He⁺ beside a point charge of −3 at a separation of 6, lowest π state: from a local energy fitted at a few configurations to a proof

An electron moves around two fixed point charges on the z axis: A, of charge 2, at z = −3, and B, of charge −3, at z = 3. Its distances are a from A and b from B. E is the lowest level with angular momentum 1 about the z axis. In atomic units, without the constant Coulomb energy between A and B,
  H = −∇²/2 + V, with V = 3/b − 2/a.
A large variational calculation gives E ≈ −0.046065 (computed), and the continuum for this symmetry starts at 0. The task is to prove a lower bound without a basis set.

The configurations are |a − b| ≤ 6 ≤ a + b. Let c = (a² + b² − 36)/(2ab), the cosine of the angle between the directions to A and B. The lowest state is unique and has no nodes beyond those that its symmetry forces, so it is χ times a function of a and b, where χ = x + iy. As ∇²χ = 0, ∇²(χf) = χΔf, where Δf = ∇²f + 2∇χ·∇f/χ. Then
  |∇a|² = 1, |∇b|² = 1, ∇a·∇b = c, Δa = 4/a, Δb = 4/b.

The local energy of φ = χ exp(−S) is
  W = Hφ/φ = V + ΔS/2 − |∇S|²/2.
For any state ψ of this form, integration by parts gives ⟨ψ|H − W|ψ⟩ = ∫|∇ψ − ψ∇φ/φ|²/2 ≥ 0, so E ≥ inf W (Barta's inequality). Here S must be finite inside the region. It may have cusps, but no kink across a surface, which would add a delta function to W. It is easy to choose the coefficients that maximize the lowest W on a sample of configurations, but that proves nothing, since the optimum tends to push W down wherever it is not sampled. So minimize W numerically to find a counterexample, a simple configuration where W is lower, add it to the sample, and optimize again. The coefficients are rounded one at a time, optimizing the rest again. Rounding can lower W a little. The final bound is a round number just below inf W, and its gap to E comes from the printed numbers. Where W can diverge, the constraint is that its leading coefficient is not negative. Limits are for ε → 0⁺.

Take S = αa + βb + γ ln(a + b) + δb²/(200 + b²), for which
  W = 2(α − 1)/a + (2β + 3)/b + 5δ/(200 + b²) − 9δb²/(200 + b²)² + 4δb⁴/(200 + b²)³ + 2γ/(a(a + b)) + 2γ/(b(a + b)) − γ/(a + b)² − γc/(a + b)² − (α + γ/(a + b))²/2 − (β + 2δb/(200 + b²) − 2δb³/(200 + b²)² + γ/(a + b))²/2 − c(α + γ/(a + b))(β + 2δb/(200 + b²) − 2δb³/(200 + b²)² + γ/(a + b)).
The last two terms of S were picked by scanning about 30 simple ones, with constants sized from the variational wave function. That scan already optimized S over all configurations, and proved E ≥ −0.0566 with
  S = 0.816a − 0.77b + 1.4 ln(a + b) + 10b²/(200 + b²).
Here the coefficients are found again from a sample, and the known optimum's gap to E sets how finely to round, and when to stop.

Begin with a sample of typical configurations, drawn at random from the variational wave function and moved to the nearest points of a coarse grid:
  a = 3, b = 7 (on the side of A): W ≈ −0.238 + 0.667α + 0.286β + 0.08γ + 0.0136δ − (0.707α + 0.37β + 0.108γ + 0.0167δ)² − (0.602β + 0.0602γ + 0.0272δ)²
  a = 4.2, b = 9.8 (on the side of A): W ≈ −0.17007 + 0.47619α + 0.20408β + 0.038674γ + 0.008449δ − (0.70711α + 0.66725β + 0.098168γ + 0.029845δ)² − (0.23404β + 0.016717γ + 0.010468δ)²
  a = 0.6, b = 6.2 (on the side of A): W ≈ −2.8495 + 3.3333α + 0.32258β + 0.50787γ + 0.015321δ − (0.70711α + 0.26612β + 0.14312γ + 0.011608δ)² − (0.65512β + 0.096341γ + 0.028577δ)²
  a = 4.5, b = 9.5 (on the side of A): W ≈ −0.1287 + 0.4444α + 0.2105β + 0.03724γ + 0.008917δ − (0.7071α + 0.6161β + 0.09452γ + 0.02779δ)² − (0.347β + 0.02478γ + 0.01565δ)²
  a = 0.9, b = 5.9 (on the side of A): W ≈ −1.7137 + 2.2222α + 0.33898β + 0.3558γ + 0.015986δ − (0.70711α − 0.025301β + 0.10027γ − 0.001083δ)² − (0.70665β + 0.10392γ + 0.030247δ)²

Round 1. The best coefficients for the sample are about δ = 48, γ = 2.5, β = −2.7 and α = 0.696, and the lowest W in it is then −0.0410. That is above the computed E, so W must be lower somewhere else.
A counterexample is a = 6 + ε, b = ε (at B), where
  εW → 2β + γ/3 + 3.
With these coefficients that is −1.6, so W → −∞. Add it to the sample.

Round 2. The best coefficients for the sample are about δ = 31, γ = 2.1, β = −1.84 and α = 0.729, and the lowest W in it is then −0.0428. That is above the computed E, so W must be lower somewhere else.
A counterexample is a = 5.85, b = 0.15 (between A and B, on the side of B), where
  W ≈ 19.658 + 0.34188α + 13.333β + 2.2792γ + 0.024992δ − (0.70711α − 0.70711β − 0.0010604δ)².
With these coefficients that is −2.25. Add it to the sample.

Round 3. The best coefficients for the sample are about δ = 28, γ = 2.1, β = −1.69 and α = 0.721, and the lowest W in it is then −0.0436. That is above the computed E, so W must be lower somewhere else.
A counterexample is a = 5.5, b = 0.5 (between A and B, on the side of B), where
  W ≈ 5.636 + 0.3636α + 4β + 0.7273γ + 0.02491δ − (0.7071α − 0.7071β − 0.003527δ)².
With these coefficients that is −1.22. Add it to the sample.

Round 4. The best coefficients for the sample are about δ = 23, γ = 1.9, β = −1.438 and α = 0.748, and the lowest W in it is then −0.0447. That is above the computed E, so W must be lower somewhere else.
A counterexample is a = 4.5, b = 1.5 (between A and B, on the side of B), where
  W ≈ 1.5556 + 0.44444α + 1.3333β + 0.2963γ + 0.024229δ − (0.70711α − 0.70711β − 0.010372δ)².
With these coefficients that is −0.618. Add it to the sample.

Round 5. The best coefficients for the sample are about δ = 18, γ = 2, β = −1.19 and α = 0.718, and the lowest W in it is then −0.0468.
A counterexample is a = 3.5, b = 2.5 (between A and B, on the side of B), where
  W ≈ 0.62857 + 0.57143α + 0.8β + 0.22857γ + 0.022938δ − (0.70711α − 0.70711β − 0.016623δ)².
With these coefficients that is −0.1455. Add it to the sample.

Round 6. The best coefficients for the sample are about δ = 16, γ = 2, β = −1.091 and α = 0.715, and the lowest W in it is then −0.0478.
A counterexample is a = 1, b = 7 (on the axis, on the side of A), where
  W ≈ −1.5714 + 2α + 0.28571β + 0.25446γ + 0.01359δ − (0.70711α + 0.70711β + 0.17678γ + 0.031933δ)².
With these coefficients that is −0.0851. Add it to the sample.

Round 7. The best coefficients for the sample are about δ = 14.4, γ = 1.71, β = −1.007 and α = 0.765, and the lowest W in it is then −0.0479.
A counterexample is a = 2.5, b = 3.5 (between A and B, on the side of A), where
  W ≈ 0.057143 + 0.8α + 0.57143β + 0.22857γ + 0.021173δ − (0.70711α − 0.70711β − 0.021974δ)².
With these coefficients that is −0.0877. Add it to the sample.

Round 8. The best coefficients for the sample are about δ = 12.7, γ = 1.67, β = −0.924 and α = 0.77, and the lowest W in it is then −0.0484.
A counterexample is a = 2, b = 7 (on the side of A), where
  W ≈ −0.57143 + α + 0.28571β + 0.12302γ + 0.01359δ − (0.70711α + 0.42931β + 0.12627γ + 0.019388δ)² − (0.56186β + 0.062429γ + 0.025374δ)².
With these coefficients that is −0.0619. Add it to the sample.

Round 9. The best coefficients for the sample are about δ = 8.8, γ = 1.26, β = −0.727 and α = 0.84, and the lowest W in it is then −0.0499.
A counterexample is a = 1.5, b = 4.5 (between A and B, on the side of A), where
  W ≈ −0.66667 + 1.3333α + 0.44444β + 0.2963γ + 0.019098δ − (0.70711α − 0.70711β − 0.026238δ)².
With these coefficients that is −0.0978. Add it to the sample.

Round 10. The best coefficients for the sample are about δ = 4.5, γ = 1.15, β = −0.514 and α = 0.853, and the lowest W in it is then −0.0517.
A counterexample is a = 1.2, b = 5.2 (on the side of A), where
  W ≈ −1.09 + 1.667α + 0.3846β + 0.3108γ + 0.01755δ − (0.7071α − 0.4261β + 0.04391γ − 0.01719δ)² − (0.5643β + 0.08818γ + 0.02277δ)².
With these coefficients that is −0.0693. Add it to the sample.

Round 11. The best coefficients for the sample are about δ = 0.07, γ = 1.05, β = −0.296 and α = 0.864, and the lowest W in it is then −0.0536.
A counterexample is a = 1/ε + 6, b = 1/ε (far away, on the axis, on the side of B), where
  W → −α²/2 − αβ − β²/2.
With these coefficients that is −0.161. Add it to the sample.

Round 12. The best coefficients for the sample are about δ = 4.5, γ = 1.25, β = −0.519 and α = 0.846, and the lowest W in it is then −0.0538.
A counterexample is a = 1.6, b = 5.8 (on the side of A), where
  W ≈ −0.73276 + 1.25α + 0.34483β + 0.19706γ + 0.016209δ − (0.70711α + 0.0076197β + 0.096585γ + 0.00032384δ)² − (0.70707β + 0.095549γ + 0.030051δ)².
With these coefficients that is −0.0609. Add it to the sample.

Round 13. The best coefficients for the sample are about δ = 10, γ = 1.5, β = −0.788 and α = 0.82, and the lowest W in it is then −0.0558.
A counterexample is a = 4, b = 8.7 (on the side of A), where
  W ≈ −0.1552 + 0.5α + 0.2299β + 0.04631γ + 0.01027δ − (0.7071α + 0.5658β + 0.1002γ + 0.02591δ)² − (0.4241β + 0.0334γ + 0.01942δ)².
With these coefficients that is −0.0575. Add it to the sample.

Round 14. The best coefficients for the sample are about δ = 8.9, γ = 1.3, β = −0.707 and α = 0.823, and the lowest W in it is then −0.0562.
A counterexample is a = 1.3, b = 5.8 (on the side of A), where
  W ≈ −1.02122 + 1.53846α + 0.344828β + 0.246296γ + 0.0162091δ − (0.707107α − 0.0314165β + 0.0951676γ − 0.00133522δ)² − (0.706409β + 0.0994942γ + 0.0300227δ)².
With these coefficients that is −0.0576. Add it to the sample.

Round 15. The best coefficients for the sample are about δ = 10, γ = 1.4, β = −0.77 and α = 0.816, and the lowest W in it is then −0.0565.
No configuration is much lower now. With S = 0.816a − 0.77b + 1.4 ln(a + b) + 10b²/(200 + b²), the inequality W ≥ −0.057, with its denominators cleared, was verified rigorously for all configurations by Bernstein subdivision. That proves E ≥ −0.057, which leaves a gap of 0.011 to the computed E. This bound is worse than the −0.0566 that the scan had already proved, but only by rounding, as S is the same. Without rounding, the lowest W in the sample could reach −0.0562 (computed). So no coefficients can give more than about that, and the rest of the gap needs more terms.